Local energies of the J₁–J₂ Heisenberg chain

Each site n ∈ ℤ has a spin ½, with Pauli matrices Xₙ, Yₙ, Zₙ, and

H = Σₙ [ZₙZₙ₊₁ + YₙYₙ₊₁ + XₙXₙ₊₁ + 0.5 (ZₙZₙ₊₂ + YₙYₙ₊₂ + XₙXₙ₊₂)].

Bound the ground-state energy per site, e, by Barta's inequality with Jastrow functions.

Bounds are rounded outwards (lower ones down, upper ones up), but a fraction's decimal after ≈ is rounded to the nearest. Gaps come from the printed bounds.

No pattern of turns by π about z, repeating every one or two sites, makes all off-diagonal elements negative. So replace each by minus its size, which gives an energy e′ ≤ e. The gaps below include e − e′. The ground state is then nonnegative, so for any ψ > 0, e′ is an average of the local energy Hψ/ψ per site over configurations, and at least its minimum.

For ψ = 1 the local energy is 1.5 on the repeated pattern ↑, −2.5 on ↑↓ and −1.5 on ↑↑↑↓, and a search of all patterns finds nothing lower than −2.5.

For ψ = Πₙ u^((1/2) ZₙZₙ₊₁) v^((1/2) ZₙZₙ₊₂), lowering Zₙ and raising Zₙ₊₁ multiplies ψ by u^(−Zₙ₋₁ + Zₙ₊₂) v^(−Zₙ₋₂ + Zₙ₋₁ − Zₙ₊₂ + Zₙ₊₃); lowering Zₙ and raising Zₙ₊₂, by u^(−Zₙ₋₁ + Zₙ₊₃) v^(−Zₙ₋₂ + Zₙ₊₄) (with the values before the move).

pattern | local energy | at u = 8/11, v = 20/23
↑ | 1.5 | 1.5000
↑↓ | −0.5 − 2u²v⁻⁴ | −2.3502
↑↑↓ | −0.5 − (4/3)v² − (2/3)u² | −1.8608
↑↑↑↓ | −1 − 0.5v² | −1.3781
↑↑↓↓ | −0.5 − u⁻²v⁴ − v² | −2.3371
↑↑↑↓↓↓ | 1/6 − (4/3)u⁻² | −2.3542

Each piece of the local energy depends on at most seven consecutive spins, so a configuration is a path through overlapping words, and the lowest is a cycle. The table shows a few, including the lowest from a search of them all, the pattern ↑↑↑↓↓↓, so e ≥ −113/48 ≈ −2.3542.

A matrix-product state of bond dimension 2 gives e ≤ −1.499999. Each row below optimizes one factor for every product of z components of its type and of even degree. The factors printed above were simplified, so a row of the same type can do better. A gap is the distance to −1.499999 as a fraction of |e| ≈ 1.499999.

products | factors | e ≥ | gap | some lowest patterns | time
pairs, distance ≤ 1 | 1 | −2.5 | 67% | ↑↓↓, ↑↑↓↓ | 0.01 s
pairs, distance ≤ 2 | 2 | −2.344 | 56% | ↑↓, ↑↑↓↓, ↑↑↑↓↓↓ | 0.02 s
pairs, distance ≤ 3 | 3 | −2.250 | 50% | ↑↓, ↑↑↓↓, ↑↑↑↓↓↓ | 0.01 s
pairs, distance ≤ 4 | 4 | −2.224 | 48% | ↑↓, ↑↑↑↓↓↓, ↑↑↓↑↓↓ | 0.04 s
pairs, distance ≤ 5 | 5 | −2.201 | 47% | ↑↓, ↑↑↓↓, ↑↑↑↓↓↓ | 0.09 s
pairs, distance ≤ 6 | 6 | −2.190 | 46% | ↑↓, ↑↑↓↓, ↑↑↑↑↓↓↓↓ | 0.4 s
degree ≤ 4, distance ≤ 5 | 15 | −2.183 | 46% | ↑↓, ↑↑↓↓, ↑↑↓↑↓↓ | 0.4 s
degree ≤ 4, distance ≤ 6 | 26 | −2.168 | 45% | ↑↓, ↑↑↓↓, ↑↑↓↑↓↓ | 2 s

So local energies and that state give −2.168 ≤ e ≤ −1.499999. The lower bound comes from the optimized factors of the row “degree ≤ 4, distance ≤ 6”, by a separate certificate that is not printed. For comparison, locally translation-invariant density matrices on seven spins give e ≥ −1.500001 (0.4 s). Altogether, with those density matrices, −1.500001 ≤ e ≤ −1.499999.